Densest packings on the stacked honeycomb lattice that avoid given separations

The infinite stacked honeycomb lattice consists of the integer points (x, y, z) with x − y not divisible by 3, with metric R² = x² + xy + y² + 2z². Each site has an occupation n = 0 or 1. Pairs fall into symmetry classes, and no two particles may form a pair of an excluded class.

class | R² | example | pairs per site
2 | 2 | (1,0,0) to (1,0,1) | 1
3′ | 3 | (2,0,0) to (0,1,0), Δz = 0 | 3
4 | 4 | (−1,0,0) to (1,0,0) | 3/2
6 | 6 | (−1,0,0) to (1,0,1) | 3
7 | 7 | (−2,0,0) to (0,1,0) | 3

Bound the greatest density θ of this hard-core gas, over all configurations, when the excluded classes are {2, 3′}, {2, 3′, 4}, {2, 3′, 4, 6} or {2, 3′, 4, 6, 7}.

An inequality that holds in every state of a small cluster can be averaged over all the cluster's symmetry images. That makes it a linear constraint on θ = ⟨n⟩ in any configuration, periodic or not. Below, a, b, c, … are the values on a cluster's sites, in order, and brackets give the classes of their pairs.

Excluding {2, 3′}.
On the pair a (1,0,0), b (1,0,1) [excluded], ⟨(1−a)(1−b)⟩ = 1 − 2θ ≥ 0. Hence θ ≤ 1/2.
On the equilateral triangle a (2,0,0), b (0,1,0), c (1,2,0) [all pairs excluded], only one particle fits, so 1 − 3θ ≥ 0. Hence θ ≤ 1/3.
With particles only where x − z ≡ 0 mod 3 (6-site cell, space group C2/m), θ = 1/3 is attained.

Excluding {2, 3′, 4}.
On a (1,0,0), b (2,0,0), c (−1,1,0), d (0,1,0), e (2,1,0), f (0,2,0), g (1,2,0), add these lines, whose means follow the arrows:
  d − (a + b + e + f + g) → −4θ
  ab + be + eg + fg − (ad + df) − 2cd → 0, in a further class 1, with R² = 1
Over 20 allowed states the least sum is −1, so 1 − 4θ ≥ 0. Hence θ ≤ 1/4.
With particles only at (0,1,0), (0,2,1), with periods (1,1,1), (1,1,−1), (−3,3,1) (8-site cell, space group C2/m), θ = 1/4 is attained.

Excluding {2, 3′, 4, 6}. The bound θ ≤ 1/4 still holds.
With the same packing, θ = 1/4 is attained.

Excluding {2, 3′, 4, 6, 7}.
On a (0,−2,0), b (2,−2,0), c (0,−1,0), d (1,−1,0), e (−2,0,0), f (−1,0,0), g (1,0,0), k (2,0,0), l (−1,1,0), m (0,1,0), o (−2,2,0), p (0,2,0), r (0,−2,1), s (2,−2,1), t (0,−1,1), u (1,−1,1), v (−2,0,1), w (−1,0,1), β (1,0,1), γ (2,0,1), ζ (−1,1,1), η (0,1,1), κ (−2,2,1), ξ (0,2,1), add:
  −7(c + d + f + g + l + m + t + u + w + β + ζ + η) − 8(a + b + e + k + o + p + r + s + v + γ + κ + ξ) → −180θ
  3(ac + bd + ef + gk + lo + mp + rt + su + vw + βγ + ζκ + ηξ) − 3(cd + cf + dg + fl + gm + lm + tu + tw + uβ + wζ + βη + ζη) → 0, in class 1
  3(cu + cw + dt + dβ + ft + fζ + gu + gη + lw + lη + mβ + mζ) − 3(at + bu + cr + ds + ew + fv + gγ + kβ + lκ + mξ + oζ + pη) → 0, in a further class 3, with R² = 3
  5(au + aw + bt + bβ + cs + cv + dr + dγ + et + eζ + fr + fκ + gs + gξ + ku + kη + lv + lξ + mγ + mκ + ow + oη + pβ + pζ) − 10(cβ + cζ + dw + dη + fu + fη + gt + gζ + lt + lβ + mu + mw) → 0, in a further class 5, with R² = 5
Over 941 allowed states the least sum is −34, so 17 − 90θ ≥ 0. Hence θ ≤ 17/90.
With particles only at (1,0,0), with periods (2,−1,−1), (1,1,1), (1,−2,1) (6-site cell, space group R32), θ = 1/6, which is 1/45 short.

excluded classes | sites in the largest cluster that the bound uses | upper bound | packing's density | gap relative to that density
{2, 3′} | 3 | 1/3 | 1/3 | 0
{2, 3′, 4} | 7 | 1/4 | 1/4 | 0
{2, 3′, 4, 6} | 7 | 1/4 | 1/4 | 0
{2, 3′, 4, 6, 7} | 24 | 17/90 | 1/6 | 13%